A wire network of six cells at flux 1/4 per square

· · 1 · · ·
· · 2 2 · ·
· · 2 3 3 4
· 2 2 · 3 ·
5 5 5 · · ·
6 · · · · ·

Equal digits mark the unit squares of one cell, and thin wires follow the cells' outlines. With f = 1/4 flux quanta per square, bound the lowest eigenvalue λ of (−i d/ds − a)², where a is the vector potential along a wire and junctions are Kirchhoff. In a superconductor, λ sets the Little–Parks shift of Tc.

Bounds are rounded outwards (lower ones down, upper ones up). Percentages come from the printed bounds.

From the picture's lower left corner, the junctions are at A(2, 5), B(3, 5), C(4, 4), D(5, 4), E(3, 3), F(5, 3), G(1, 2), H(3, 2), I(0, 1), J(1, 1). A ring of length P whose flux is δ from an integer costs at least (2πδ/P)². Share out each wire's kinetic energy among rings:

cells enclosed | wires | P | flux | level | share | share×level ≥
1 | AB AB′ | 4 | 1/4 | π²/64 | 1/4 | 0.0385
3 | CD CE DF EF | 8 | 3/4 | π²/256 | 1/2 | 0.0192
4 | DF DF′ | 4 | 1/4 | π²/64 | 1/4 | 0.0385
5 | GH GI HJ IJ | 8 | 3/4 | π²/256 | 1/2 | 0.0192
6 | IJ IJ′ | 4 | 1/4 | π²/64 | 1/4 | 0.0385
1, 2 | AB′ AG BC CE EH GH | 14 | 3/2 | π²/196 | 1/4 | 0.0125
2, 3, 5 | AB AG BC CD DF EF EH GI HJ IJ | 20 | 11/4 | π²/1600 | 1/4 | 0.0015
1, 2, 3, 4 | AB′ AG BC CD DF′ EF EH GH | 20 | 5/2 | π²/400 | 1/4 | 0.0061
1, 2, 5, 6 | AB′ AG BC CE EH GI HJ IJ′ | 20 | 5/2 | π²/400 | 1/4 | 0.0061

No wire's shares may exceed 1 in all, and each wire collects share×level from every ring through it. The phase θ is for later.

wire | cells beside it | ℓ | θ = 2πf∫x dy | share used | cost per probability
AB | 1, 2 | 1 | 0 | 1/2 | 0.0385 + 0.0015 = 0.0400
AB′ | 1 | 3 | −π/2 | 1 | 0.0385 + 0.0125 + 0.0061 + 0.0061 = 0.0632
AG | 2 | 4 | −5π/2 | 1 | 0.0125 + 0.0015 + 0.0061 + 0.0061 = 0.0262
BC | 2 | 2 | −2π | 1 | 0.0125 + 0.0015 + 0.0061 + 0.0061 = 0.0262
CD | 3 | 1 | 0 | 1 | 0.0192 + 0.0015 + 0.0061 = 0.0268
CE | 2, 3 | 2 | −3π/2 | 1 | 0.0192 + 0.0125 + 0.0061 = 0.0378
DF | 3, 4 | 1 | −5π/2 | 1 | 0.0192 + 0.0385 + 0.0015 = 0.0592
DF′ | 4 | 3 | −3π | 1/2 | 0.0385 + 0.0061 = 0.0446
EF | 3 | 4 | π/2 | 1 | 0.0192 + 0.0015 + 0.0061 = 0.0268
EH | 2 | 1 | −3π/2 | 1 | 0.0125 + 0.0015 + 0.0061 + 0.0061 = 0.0262
GH | 2, 5 | 2 | 0 | 1 | 0.0192 + 0.0125 + 0.0061 = 0.0378
GI | 5 | 2 | 0 | 1 | 0.0192 + 0.0015 + 0.0061 = 0.0268
HJ | 5 | 3 | −3π/2 | 1 | 0.0192 + 0.0015 + 0.0061 = 0.0268
IJ | 5, 6 | 1 | 0 | 1 | 0.0192 + 0.0385 + 0.0015 = 0.0592
IJ′ | 6 | 3 | π/2 | 1/2 | 0.0385 + 0.0061 = 0.0446

The cheapest wire bounds the whole, so λ ≥ 0.0262, set by AG, BC and EH. From above, London's trial state has constant modulus. If its phase winds (0, 1, 1, 0, 1, 0) times around the cells, its loop currents 2πj obey Kirchhoff's equations, with lengths as resistances and winding − flux as the source:

4j₁ − j₂ = −1/4
−j₁ + 12j₂ − 2j₃ − 2j₅ = 1 − 5/4
−2j₂ + 8j₃ − j₄ = 1 − 3/4
−j₃ + 4j₄ = −1/4
−2j₂ + 8j₅ − j₆ = 1 − 3/4
−j₅ + 4j₆ = −1/4

Thus j ≈ (−0.06753, −0.02013, 0.01900, −0.05775, 0.01900, −0.05775), and Σj×(right side) ≈ 0.06029. Times 4π², over the total length 33, this gives λ ≤ 0.07213. The windings (0, 2, 1, 0, 1, 0) give the next-lowest value, 0.1356.

Solving on each wire gives an exact count. The levels below k² number Σ⌊kℓ/π⌋ plus the negative pivots of the Hermitian matrix with diagonal Σ cot kℓ and off-diagonals −Σexp(iθ)/sin kℓ.

Here every kℓ is below π, so only the pivots count.

k | pivots, A to J | count
0.2526 | 5.56, 3.48, 6.26, 6.25, 5.35, 2.11, 3.64, 1.80, 4.80, 0.0074 | 0
0.2527 | 5.56, 3.48, 6.26, 6.25, 5.35, 2.11, 3.64, 1.79, 4.80, −0.00017 | 1

The count gives 0.063806 ≤ λ ≤ 0.063858. The rings reach 41% of that upper bound, and London's exceeds it by 13%.

The three methods at this and other fields:

flux f | rings' bound, best shares | λ | London's bound | windings
1/20 | 0.0130 | 0.0235 to 0.0236 | 0.0238 | (0, 0, 0, 0, 0, 0)
1/10 | 0.0270 | 0.0478 to 0.0479 | 0.0522 | (0, 1, 0, 0, 0, 0)
1/5 | 0.0223 | 0.0684 to 0.0685 | 0.0757 | (0, 1, 1, 0, 1, 0)
1/4 | 0.0277 | 0.063806 to 0.063858 | 0.0722 | (0, 1, 1, 0, 1, 0)
3/10 | 0.0198 | 0.0742 to 0.0743 | 0.103 | (0, 2, 1, 0, 1, 0)
2/5 | 0.0266 | 0.0995 to 0.0996 | 0.179 | (0, 2, 1, 0, 1, 0)
1/2 | 0.0543 | 0.135 to 0.136 | 0.272 | (0, 3, 1, 1, 1, 1)